Free energy of a mixed-spin Heisenberg cluster of four sites

Quantum spins a, c of size 2 and b, d of size 5/2 have H = ΣJ S·S′ = a·b + a·c + a·d + b·c + c·d. With ħ and Boltzmann's constant 1, bound F = −T ln Z at T = 3.

Bounds are rounded outwards (lower ones down, upper ones up), and the gaps between them come from the printed numbers.

There are 5² × 6² = 900 states. With X = S(S + 1) = 6 and 35/4, the means mₙ of Hⁿ over them are m₁ = 0, m₂ = ΣJ²XX′/3 = (4×6×(35/4) + 6²)/3 = 82 and, with two triangles, abc and acd, m₃ = (2/3)ΣΠ(JX) − ΣJ³XX′/6 = (2/3)(2×315) − 246/6 = 379. Exact integer traces give the next ones as 295988/15, 640277/3, 109520944/15, 1722121961/15.

Adding angular momenta, b·(a + c) ≥ −25/2 and (a·c + a·d + c·d) ≥ −10, so H ≥ −45/2. Parallel spins give the ceiling 24.

Z/900 is the mean over the spectrum of φ(x) = exp(−(1/3)x), whose derivatives alternate in sign. A Gauss, Radau or Lobatto rule replaces the spectrum by a few weighted nodes with the same first K moments. It fixes none, one or both of those two ends as nodes, and the others are the roots of an orthogonal polynomial. By Hermite's remainder it overestimates Z if it has a node at −45/2, and otherwise underestimates it.
K = 2: Radau gives (328/2353) φ(−45/2) + 0.8606 φ(164/45) ≈ 252.03 + 0.26, so F ≥ −36.999.
   Radau gives (288/329) φ(−41/12) + (41/329) φ(24) ≈ 2.734 + 4×10⁻⁵, so F ≤ −23.424.
K = 3: Lobatto gives 0.0672233 φ(−45/2) + 0.8500 φ(−128/229) + 0.08282 φ(24) ≈ 121.543 + 1.024 + 3×10⁻⁵, so F ≥ −34.834.
   Gauss, from the roots of 82x² − 379x − 6724, gives 0.623640 φ(−7.03464) + 0.3764 φ(11.66) ≈ 6.5058 + 0.0077, so F ≤ −26.028.
K = 4: Radau, from the roots of 53040x² − 555285x − 3219004, gives 0.03129 φ(−45/2) + 0.7170 φ(−4.151) + 0.2517 φ(14.62) ≈ 56.57 + 2.86 + 0.002, so F ≥ −32.662.
   Radau, from the roots of 471180x² + 1874682x − 24790879, gives 0.42605 φ(−9.5108) + 0.5265 φ(5.532) + 0.04748 φ(24) ≈ 10.146 + 0.083 + 2×10⁻⁵, so F ≤ −27.382.
K = 5: Lobatto, from the roots of x² − 1.3964x − 55.619, gives 0.01645 φ(−45/2) + 0.5529 φ(−6.792) + 0.3927 φ(8.189) + 0.03790 φ(24) ≈ 29.74 + 5.32 + 0.03 + 1×10⁻⁵, so F ≥ −31.081.
   Gauss, from the roots of x³ − 8.0968613x² − 203.21735x + 284.94263, gives 0.27582569 φ(−11.57897) + 0.59341676 φ(1.342272) + 0.13075755 φ(18.33356) ≈ 13.088 + 0.379 + 0.0003, so F ≤ −28.207.
K = 6: Radau, from the roots of x³ − 15.4734x² − 125.992x + 732.623, gives 0.01004 φ(−45/2) + 0.4184 φ(−8.697) + 0.4793 φ(4.223) + 0.09228 φ(19.95) ≈ 18.15 + 7.60 + 0.12 + 0.0001, so F ≥ −30.167.
   Radau, from the roots of x³ + 4.354178x² − 153.6785x − 370.1620, gives 0.158194 φ(−13.6344) + 0.5727092 φ(−2.33699) + 0.2392867 φ(11.6172) + 0.02981046 φ(24) ≈ 14.89 + 1.25 + 0.005 + 1×10⁻⁵, so F ≤ −28.752.

Twenty traces took 0.2 s. Gaps are relative to −T ln 900 − F, which is 8.75 at the last row's midpoint, and some odd K are skipped.
K | F ≥ | F ≤ | gap
6 | −30.167 | −28.752 | 16%
7 | −29.533 | −28.962 | 6.5%
8 | −29.318 | −29.091 | 2.6%
9 | −29.198 | −29.126 | 0.82%
10 | −29.170 | −29.145 | 0.29%
12 | −29.1541 | −29.1522 | 0.022%
14 | −29.15287 | −29.15276 | 0.0013%
16 | −29.1527886 | −29.1527847 | 4.5×10⁻⁵%
For the lower bound at K = 6, the bond-by-bond floor −34 gives −33.606, and the floor −20.01 from a certified diagonalization gives −29.731.

The susceptibility has χT = tr M²e^(−H/T)/Z, with M = ΣSᶻ. The same rules bound that trace, on the spectrum weighted by M², and it is divided by the opposite bound on Z. The mean of M² over all states is ΣX/3 = 59/6, that of M²H is (2/9)ΣJXX′ = 164/3, and higher powers of H give 10756/9, 264457/15, 17454566/45, 37784687/5. With K = 12:
T | F ≥ | F ≤ | χT ≥ | χT ≤
12 | −84.625 | −84.624 | 6.479 | 6.480
6 | −46.132 | −46.131 | 4.718 | 4.719
3 | −29.155 | −29.152 | 2.969 | 2.975
3/2 | −23.07 | −22.87 | 1.43 | 2.06
3/4 | −22.17 | −20.61 | 0.08 | 15.95